Bounds on the charge dispersion of a superconducting island with Josephson energy 20 cos φ − 15 cos 2φ

A superconducting island has H = 4(n − g)² + V in units of its charging energy e²/2C, with V = 20 cos φ − 15 cos 2φ. The phase φ has period 2π, and n = −i d/dφ counts Cooper pairs, with no cut-off. The offset charge is g. V has a local minimum of −35.0 at φ = π; a local minimum of 5.00 at φ = 0; local maxima of 18.3 at φ ≈ ±1.23. Bound the charge dispersion, Δ, which is the ground energy at g = ½ minus that at g = 0.

Bounds, including derived ones, are rounded outwards (lower ones down, upper ones up). The relative width of Δ's interval comes from the printed numbers.

Gauging g away makes ψ periodic at g = 0 and antiperiodic at g = ½. Let E₀ be the lowest periodic level, and E₊ and E₋ the lowest even and odd antiperiodic ones, so that Δ = min(E₊, E₋) − E₀. In z = cos φ, V = −30z² + 20z + 15. Each of these states has the sign of a known function G, so μₜ = ∫zᵗ Gψ dφ are moments of a positive measure (Handy and Bessis). Write (H − E)Gh = GR, with primes for d/dz. Then ∫GRψ = 0 for h = zᵗ is their recursion, and their Hankel minors are nonnegative.
For E₀, with G = 1 and μ₀ = 1:
  R = (4z² − 4)h″ + 4zh′ + (−30z² + 20z + 15 − E)h
  −30μₜ₊₂ + 20μₜ₊₁ + [(4t² + 15) − E]μₜ − 4t(t − 1)μₜ₋₂ = 0
  μ₂ = (15 − E + 20μ₁)/30
  μ₃ = (30 − 2E + 97μ₁ − 3Eμ₁)/90
  μ₄ = (1275 − 178E + 3E² + 3800μ₁ − 120Eμ₁)/2700
  μ₂ − μ₁² = (15 − E + 20μ₁ − 30μ₁²)/30 ≥ 0
For E₊, with G = cos(φ/2) and μ₀ = 1:
  R = (4z² − 4)h″ + (8z − 4)h′ + (−30z² + 20z + 16 − E)h
  −30μₜ₊₂ + 20μₜ₊₁ + [4(t² + t + 4) − E]μₜ − 4tμₜ₋₁ − 4t(t − 1)μₜ₋₂ = 0
  μ₂ = (16 − E + 20μ₁)/30
  μ₃ = (20 − 2E + 112μ₁ − 3Eμ₁)/90
  μ₄ = (1600 − 208E + 3E² + 3920μ₁ − 120Eμ₁)/2700
  μ₂ − μ₁² = (16 − E + 20μ₁ − 30μ₁²)/30 ≥ 0
For E₋, with G = sin(φ/2) and μ₀ = 1:
  R = (4z² − 4)h″ + (8z + 4)h′ + (−30z² + 20z + 16 − E)h
  −30μₜ₊₂ + 20μₜ₊₁ + [4(t² + t + 4) − E]μₜ + 4tμₜ₋₁ − 4t(t − 1)μₜ₋₂ = 0
  μ₂ = (16 − E + 20μ₁)/30
  μ₃ = (44 − 2E + 112μ₁ − 3Eμ₁)/90
  μ₄ = (2080 − 208E + 3E² + 5360μ₁ − 120Eμ₁)/2700
  μ₂ − μ₁² = (16 − E + 20μ₁ − 30μ₁²)/30 ≥ 0

An h with R > 0 contradicts this, and so excludes E. For G = 1 and E = −22,
  h = −z⁴ + z³ + 0.6z + 0.03
  h′ = −4z³ + 3z² + 0.6
  h″ = −12z² + 6z
  R = 30z⁶ − 50z⁵ − 81z⁴ + 55z³ + 59.1z² + 1.2z + 1.11
R is positive for −1 < z < 1, with minimum 0.082 at z ≈ −0.883. Here h changes sign at z ≈ −0.0498. Kept only where h < 0, so that hR < 0, the test function is a trial state of energy below E, so E₀ < −22.
For G = sin(φ/2) and E = −27,
  h = z² + z + 0.53
  h′ = 2z + 1
  h″ = 2
  R = −30z⁴ − 10z³ + 71.1z² + 69.6z + 18.79
R is positive for −1 < z < 1. As h > 0 too, the local energy E + R/h exceeds E, and E₋ > −27 (Barta).
The table has the best bounds found as more moments are used, each with an exactly checked h. Diagonalization guides the search for E.

moments up to | E₀ | E₊ | E₋ | Δ | seconds
z⁴ | [−26.9, −8.3] | [−13.9, 11.3] | [−26.0, −13.1] | ≤ 13.8 | 0.08
z⁶ | [−23.8, −22.4] | [−4.4, 0.6] | [−23.52, −22.72] | ≤ 1.08 | 0.09
z⁸ | [−23.252, −23.170] | [−1.91, −1.55] | [−23.230, −23.190] | ≤ 0.062 | 0.1
z¹⁰ | [−23.2139, −23.2108] | [−1.712, −1.698] | [−23.2129, −23.2116] | ≤ 0.0023 | 0.1
z¹² | [−23.212397, −23.212327] | [−1.70433, −1.70403] | [−23.212355, −23.212329] | ≤ 0.000068 | 0.1
z¹⁶ | [−23.212361702, −23.212361689] | [−1.704167725, −1.704167674] | [−23.2123430963, −23.2123430924] | [0.0000185927, 0.0000186096] | 0.2

The last interval for Δ has a width of 9.1×10⁻⁴ times its midpoint. At g = ½ the ground state is odd about φ = 0 in this gauge, and the first excitation energy lies in [21.5081753674, 21.5081754223].

The same method gives Δ as the capacitance is scaled, with V and the unit of energy kept. The factors 2 and 3 were not tried, as diagonalization gives too small a Δ there.

factor | Δ
0.5 | [0.0034125, 0.0034153]
1 | [0.0000185927, 0.0000186096]